Boundary terms in a cluster bound for the t–J model on a chain with pentagons and four sites per cell at n = 5/8

Spin-½ electrons move on an infinite one-dimensional lattice with sites A, B, C and D in each cell, and the operators c are projected so that no site is doubly occupied. Each cell's bonds, with the far end's cell offset in brackets, are of four types:
  α: A–B, A–D(1)
  β: A–C
  γ: B–D
  δ: D–B(1)
Coordination numbers are 3 for A, B and D, and 1 for C.

  H = Σ_bonds [−t T_ij + J(S_i·S_j − (1/4) n_i n_j)],

with T_ij = Σ_σ (c†_iσ c_jσ + h.c.), n_i = n_i↑ + n_i↓ and S_i the spin at i. Here t = −1 and J = 0.3. There are n = 5/8 electrons per site, or 5/2 per cell, and e is the ground-state energy per site.

Take the cluster A0 C0 D0 A1 B1 D1, with sites numbered 1 to 6 in that order. Sites are named by position, so B1 is site B of cell 1. Which equalities between the means of equivalent operators raise its lower bound on e most, once the weights of H's own terms are optimized?

Bounds are rounded outwards (lower ones down, upper ones up). Gaps and percentages come from the printed numbers.

Averaging a ground state over the lattice's symmetries keeps its energy and gives equivalent terms equal means. The equivalent sites are B ~ D. So if a cluster operator h has the same total coefficient, for each type of term, as one cell of H − μ Σ n_i, then 4e − 2.5μ = ⟨h⟩, which is at least the lowest level λ of h over all sectors of particle number and Sᶻ. Each bound has its own best μ, and a cluster's means refer to a mixture of the lowest states of h with the right density. The cluster has the bonds α 16 45, β 12, γ 56, δ 35. Equal weights give
  h = (T_12 + T_16 + T_35 + T_45 + T_56) + 0.3(S_1·S_2 + S_1·S_6 + S_3·S_5 + S_4·S_5 + S_5·S_6) − 0.075(n_1 n_2 + n_1 n_6 + n_3 n_5 + n_4 n_5 + n_5 n_6) − μ[0.5(n_1 + n_4) + (2/3)(n_3 + n_5 + n_6) + n_2],
and e ≥ −0.8571 at μ ≈ 0.11. The largest sector has 90 states. Some of the means that should agree are (uncertified)
  T_16 −0.617, T_45 −0.655;
  n_1 0.544, n_4 0.664;
  n_3 0.672, n_5 0.547, n_6 0.638.
The optimized weights, at μ = 0.24, round to
  h = 1.25 T_16 + 0.75 T_45 + T_12 + T_56 + T_35 + 0.48 S_1·S_6 + 0.12 S_4·S_5 + 0.3 S_1·S_2 + 0.3 S_5·S_6 + 0.3 S_3·S_5 − 0.61 n_1 n_6 + 0.46 n_4 n_5 − 0.075 n_1 n_2 − 0.075 n_5 n_6 − 0.075 n_3 n_5 + 0.06 n_1 − 0.3 n_4 + 0.03 n_3 − 0.81 n_5 + 0.3 n_6 − 0.24 n_2.
With 0, 1, 2, … electrons the lowest levels are about 0.00, −2.19, −3.63, −3.994, −3.997, −3.28, −2.02. The proved minimum gives e ≥ [−3.9968 + 0.24 × 2.5]/4 = −0.8492. A separate certificate, not shown, has less rounded coefficients, and its own minimum over all particle numbers gives −0.8490.

Upper bounds come from trial states. Uncorrelated sites, filled at random, have energy −75/2048. A Fermi sea with one fixed spin direction on each site (a net spin of 0.31 per site) gives e ≤ −0.6231. Matrix-product states of bond dimension 16, 40 and 100 give e ≤ −0.7098, −0.7207 and −0.7234. A gap is the distance from a lower bound to −0.7234, relative to the energy −75/2048 + 0.7234 ≈ 0.6868 gained over the uncorrelated sites.

If operators F and G are equivalent in the lattice, a multiple of F − G may be added to h, and the best one forces ⟨F⟩ = ⟨G⟩. We write S_ij = ½ c†_i σ c_j + h.c. (σ being the Pauli matrices). For the five types of operator whose means disagree most, among simple ones on up to three orbitals, imposing just the most violated relation gives
  T_46 − T_13, with mean 0.141: e ≥ −0.8463;
  n_1 T_25 − n_1 T_23, with mean 0.107: e ≥ −0.8475;
  n_2 T_15 − n_2 T_13, with mean 0.106: e ≥ −0.8479;
  T_25 − T_23, with mean 0.095: e ≥ −0.8482;
  n_3 T_15 − n_5 T_13, with mean 0.093: e ≥ −0.8454.
Each step below makes such trials and keeps the best, reoptimizing all coefficients. An arrow is a translation, and ~ another symmetry.
step | F | G | their sites | ⟨F⟩, ⟨G⟩ before | both after | lower bound | its rise as a share of the starting gap
1 | n_3 T_15 | n_5 T_13 | D0 A0 B1 ~ B1 A0 D0 | 0.121, 0.028 | 0.102 | −0.8454 | 2.9%
2 | S_6·S_15 | S_5·S_46 | D1 A0 B1 ~ B1 A1 D1 | −0.102, −0.163 | −0.129 | −0.8413 | 3.3%
3 | S_2·S_15 | S_2·S_13 | C0 A0 B1 ~ C0 A0 D0 | −0.016, −0.058 | −0.027 | −0.8401 | 1.0%
4 | n_5 T_23 | n_3 T_25 | B1 C0 D0 ~ D0 C0 B1 | −0.050, −0.109 | −0.079 | −0.8391 | 0.8%
5 | S_1·S_25 | S_1·S_23 | A0 C0 B1 ~ A0 C0 D0 | 0.049, 0.004 | 0.038 | −0.8376 | 1.2%
6 | S_4·S_6 | S_1·S_5 | A1 D1 ~ A0 B1 | 0.006, −0.028 | −0.020 | −0.8369 | 0.6%
7 | n_4 T_56 | n_1 T_56 | A1 B1 D1 ~ A0 B1 D1 | −0.272, −0.289 | −0.282 | −0.8362 | 0.6%
8 | n_1 T_25 | n_1 T_23 | A0 C0 B1 ~ A0 C0 D0 | −0.039, −0.063 | −0.046 | −0.8358 | 0.3%
9 | n_2 T_13 | n_2 T_15 | C0 A0 D0 ~ C0 A0 B1 | 0.067, 0.046 | 0.056 | −0.8348 | 0.8%
10 | S_1·S_46 | S_4·S_15 | A0 A1 D1 ~ A1 A0 B1 | 0.029, 0.013 | 0.017 | −0.8342 | 0.5%
11 | n_5 T_12 | n_3 T_12 | B1 A0 C0 ~ D0 A0 C0 | −0.397, −0.411 | −0.401 | −0.8340 | 0.2%
12 | n_4 T_16 | n_1 T_45 | A1 A0 D1 ~ A0 A1 B1 | −0.384, −0.395 | −0.391 | −0.8338 | 0.2%
13 | S_5·S_12 | S_3·S_12 | B1 A0 C0 ~ D0 A0 C0 | 0.027, 0.003 | 0.013 | −0.8335 | 0.2%
14 | n_1 T_46 | n_4 T_15 | A0 A1 D1 ~ A1 A0 B1 | 0.123, 0.111 | 0.117 | −0.8333 | 0.2%
15 | T_23 | T_25 | C0 D0 ~ C0 B1 | −0.095, −0.112 | −0.107 | −0.8332 | 0.1%

At step 9 the largest mismatch, 0.022 between S_5·S_12 and S_3·S_12, would have gained 0.0001, against 0.0010 for the one kept.

Optimizing the weights of H's terms imposes 6 relations and gives −0.8490. Whole families add to that:
family | more relations | lower bound | share of that gap closed
+ S_k·S_ij | 11 | −0.8373 | 9.3%
+ n_k T_ij | 11 | −0.8404 | 6.8%
+ n_k S_i·S_j | 11 | −0.8449 | 3.3%
+ T_ij | 3 | −0.8463 | 2.1%
+ S_i·S_j | 3 | −0.8477 | 1.0%
+ n_k n_i n_j | 3 | −0.8485 | 0.4%
+ n_i n_j | 3 | −0.8486 | 0.3%
+ the families on up to two orbitals together | 9 | −0.8438 | 4.1%
+ the families on up to three orbitals together | 45 | −0.8313 | 14%
The single families' largest mismatches at the optimized weights are S_5·S_13 0.063 against S_3·S_15 −0.002; n_1 T_25 −0.018 against n_1 T_23 −0.125; n_5 S_1·S_3 0.005 against n_3 S_1·S_5 −0.020; T_46 0.166 against T_13 0.025; S_1·S_3 0.005 against S_1·S_5 −0.032; n_1 n_2 n_5 0.177 against n_1 n_2 n_3 0.163; n_2 n_5 0.421 against n_2 n_3 0.411.
The last row took 0.6 s from a warm start, and the 15 chosen relations reach 89% of its gain over their starting point.

The gap 0.1079 of the best bound splits among the terms of H by the difference of their uncertified means:
term | coefficient per site | mean in the bound | in the best trial state | part of the gap
T_ij on α bonds | 0.5 | −0.659 | −0.495 | 0.082
S_i·S_j on α bonds | 0.15 | −0.159 | −0.080 | 0.012
T_ij on β bonds | 0.25 | −0.666 | −0.637 | 0.007
S_i·S_j on β bonds | 0.075 | −0.214 | −0.175 | 0.003
T_ij on γ bonds | 0.25 | −0.404 | −0.507 | −0.026
S_i·S_j on γ bonds | 0.075 | −0.049 | −0.102 | −0.004
T_ij on δ bonds | 0.25 | −0.596 | −0.482 | 0.029
S_i·S_j on δ bonds | 0.075 | −0.192 | −0.101 | 0.007
Four smaller terms, not listed, make up −0.002.

Result: −0.8313 ≤ e ≤ −0.7234, a gap of 16%. The lower bound comes from adding the families on up to three orbitals together, by a separate certificate that is not shown. The best mean-field energy found, −0.6231, is too high by 0.1003 to 0.2082.